Choosing moments to bound the energy of a C₂₂H₁₆ hydrocarbon with four hexagons in the Hubbard model

The molecule is C₂₂H₁₆, with the SMILES C=C1C=CC2=CC3=CC=CC=C3C(=CC3=CC=CC=C3)C2=C1. Its 22 carbons, numbered in that order, have one π orbital each, and the 25 bonds are 1–2–…–20, 21–22, 2–22, 5–21, 7–12, 13–21 and 15–20. The Hamiltonian is H = −t Σ hᵢⱼ + U Σ nᵢ↑nᵢ↓, where hᵢⱼ = Σσ (c†ᵢσ cⱼσ + h.c.) hops along a bond. Here t = 1 and U = 2, so energies are in units of t.

E₀ is the lowest energy of this finite lattice model with 22 π electrons. Which of nine families of constraints raise a lower bound on it most cheaply?

Bounds are rounded outwards (lower ones down, upper ones up). Unless stated otherwise, gaps and percentages come from the printed numbers.

The Hückel levels are ±2.492, ±2.123, ±2.055, ±1.632, ±1.535, ±1.192, ±1.109, ±1 (twice), ±0.597 and ±0.186, so 22 free electrons close a shell below a gap of 0.372, at a total of −29.84. With the interaction, the best determinant found, which breaks spin symmetry with |n↑ − n↓| up to 0.71, gives E₀ ≤ −19.016, and a matrix-product state of bond dimension 200 gives E₀ ≤ −20.359. Their difference, 1.343, serves as the correlation energy.

A ground state makes the matrix ⟨A†B⟩ positive semidefinite for A, B in any list of operators, and has ⟨A†(Σnᵢ − 22)⟩ = 0, so the least ⟨H⟩ under these conditions is a lower bound. The first list has 1, cᵢσ, nᵢ, nᵢ↑nᵢ↓, cᵢ↑cᵢ↓, the spins Sᵢ and their adjoints. Averaging over spin rotations, particle–hole conjugation and the symmetry (16↔20, 17↔19) leaves 893 unknown moments, and the bound is −29.842, which up to rounding is no better than dropping the interaction. No state has the optimal moments found. They make atom 2 empty, single and double with probabilities p₀ = 0.000, p₁ = 1.000 and p₂ = 0.000, for which Cauchy–Schwarz limits √(⟨h₁₂⟩² + ⟨h₂₃⟩² + ⟨h₂,₂₂⟩²) to √(8p₁)(√p₀ + √p₂) = 0.00, yet they have √(1.445² + 0.915² + 0.985²) = 1.97.

At atom 2 the equations of motion are
  [c₂↑, H] = −c₁↑ − c₃↑ − c₂₂↑ + 2n₂↓c₂↑,
  [n₂↓c₂↑, H] = 2n₂↓c₂↑ − (n₂↓c₁↑ − S⁻₂c₁↓ + c†₁↓c₂↑c₂↓) − (n₂↓c₃↑ − S⁻₂c₃↓ + c†₃↓c₂↑c₂↓) − (n₂↓c₂₂↑ − S⁻₂c₂₂↓ + c†₂₂↓c₂↑c₂↓).
They suggest some of these nine candidates, each taken together with adjoints, spin-rotated images and i ↔ j:
- Hubbard operators: nᵢ↓cᵢ↑ on the 22 atoms
- bond hops: c†ᵢσ cⱼσ′ on the 25 bonds
- bond pairs: cᵢσ cⱼσ′ on the 25 bonds
- spin-dressed electrons: Sᶻᵢcⱼ↑ + S⁻ᵢcⱼ↓ on the 25 bonds
- charge-dressed electrons: nᵢcⱼ↑ on the 25 bonds
- spin-3/2 operators: S⁺ᵢcⱼ↓ on the 25 bonds
- assisted hops: Σσ (nᵢ,−σ − ½)c†ᵢσ cⱼσ on the 25 bonds
- two-site density matrices: ρ ⪰ 0 on the 25 bonds
- three-site density matrices: ρ ⪰ 0 on the 35 connected triples

Each round tries every candidate left. The table gives the share of the remaining gap that it closes, and in brackets the moments that it adds. Of those that close at least 2% and a third of the round's largest share, the best per added moment is kept. A row ends when its family is kept, and too large means over 3500 moments. Nothing tried in round 4 reaches 2%, so we stop there. Figures for sets whose bounds aren't printed use unrounded values.

candidate | round 1 | round 2 | round 3 | round 4
Hubbard operators | 89% (283)
bond hops | 76% (1318) | 0% (1318) | too large | too large
bond pairs | 40% (474) | 0% (474) | 0% (442) | 0% (442)
spin-dressed electrons | 0% (865) | 51% (1245)
charge-dressed electrons | 53% (865) | 18% (1245) | too large | too large
spin-3/2 operators | 0% (525) | 0% (503) | 5% (409)
assisted hops | too large | too large | too large | too large
two-site density matrices | 28% (22) | 0% (0) | 0% (0) | 0% (0)
three-site density matrices | 62% (1148) | 9% (1064) | 8% (908) | too large

round | added | moments | largest block | seconds for the kept set | E₀ ≥ | gap/correlation energy
1 | Hubbard operators | 1176 | 40 | 0.9 | −21.433 | 80%
2 | spin-dressed electrons | 2421 | 84 | 6.2 | −20.890 | 40%
3 | spin-3/2 operators | 2830 | 84 | 9.6 | −20.863 | 38%

The spin-dressed electrons work together with the Hubbard operators: they raise the bound by under 0.001 in round 1, but by 0.543 in round 2. Once the Hubbard operators are in, the gain from bond hops falls from 7.185 to under 0.001. Leaving one family out of the final set multiplies its gap by 19 (Hubbard operators), 2.1 (spin-dressed electrons) and 1.05 (spin-3/2 operators).

Here are some uncertified moments of the optima found, beside the symmetry-averaged trial state's. Spin correlations are left out where the energy needn't fix them yet.

moment | round 1 | round 2 | round 3 | trial state
⟨n₁↑n₁↓⟩ | 0.078 | 0.102 | 0.104 | 0.124
⟨n₂↑n₂↓⟩ | 0.173 | 0.183 | 0.185 | 0.191
⟨n₃↑n₃↓⟩ | 0.140 | 0.157 | 0.161 | 0.172
⟨n₄↑n₄↓⟩ | 0.146 | 0.161 | 0.164 | 0.173
⟨n₅↑n₅↓⟩ | 0.163 | 0.180 | 0.183 | 0.193
⟨n₆↑n₆↓⟩ | 0.126 | 0.151 | 0.153 | 0.169
⟨n₇↑n₇↓⟩ | 0.168 | 0.183 | 0.184 | 0.197
⟨h₁₂⟩ | 1.235 | 1.249 | 1.238 | 1.293
⟨h₂₃⟩ | 0.952 | 0.933 | 0.940 | 0.895
⟨h₂,₂₂⟩ | 1.013 | 1.004 | 1.009 | 0.969
⟨h₃₄⟩ | 1.378 | 1.426 | 1.431 | 1.484
⟨h₄₅⟩ | 1.005 | 0.973 | 0.977 | 0.925
⟨h₅₆⟩ | 1.128 | 1.188 | 1.190 | 1.259
⟨h₅,₂₁⟩ | 0.932 | 0.920 | 0.922 | 0.897
⟨S₁·S₂⟩ | – | −0.295 | −0.282 | −0.285
⟨S₂·S₃⟩ | – | −0.168 | −0.149 | −0.120
⟨S₂·S₂₂⟩ | – | −0.192 | −0.170 | −0.144
⟨S₃·S₄⟩ | – | −0.357 | −0.337 | −0.347
⟨S₄·S₅⟩ | – | −0.178 | −0.157 | −0.126
⟨S₅·S₆⟩ | – | −0.256 | −0.237 | −0.246

With the multipliers checked in interval arithmetic, the families kept give −20.863 ≤ E₀ ≤ −20.359. For other values of U, here is the bracket with the first list and Hubbard operators. Adding the bond pairs, spin-3/2 operators or two-site density matrices closes under 0.5% of it in each case.

U | 1 | 4 | 8 | 16
E₀ ≤ | −24.653 | −13.953 | −7.888 | −4.094
E₀ ≥ | −25.088 | −16.245 | −10.531 | −5.925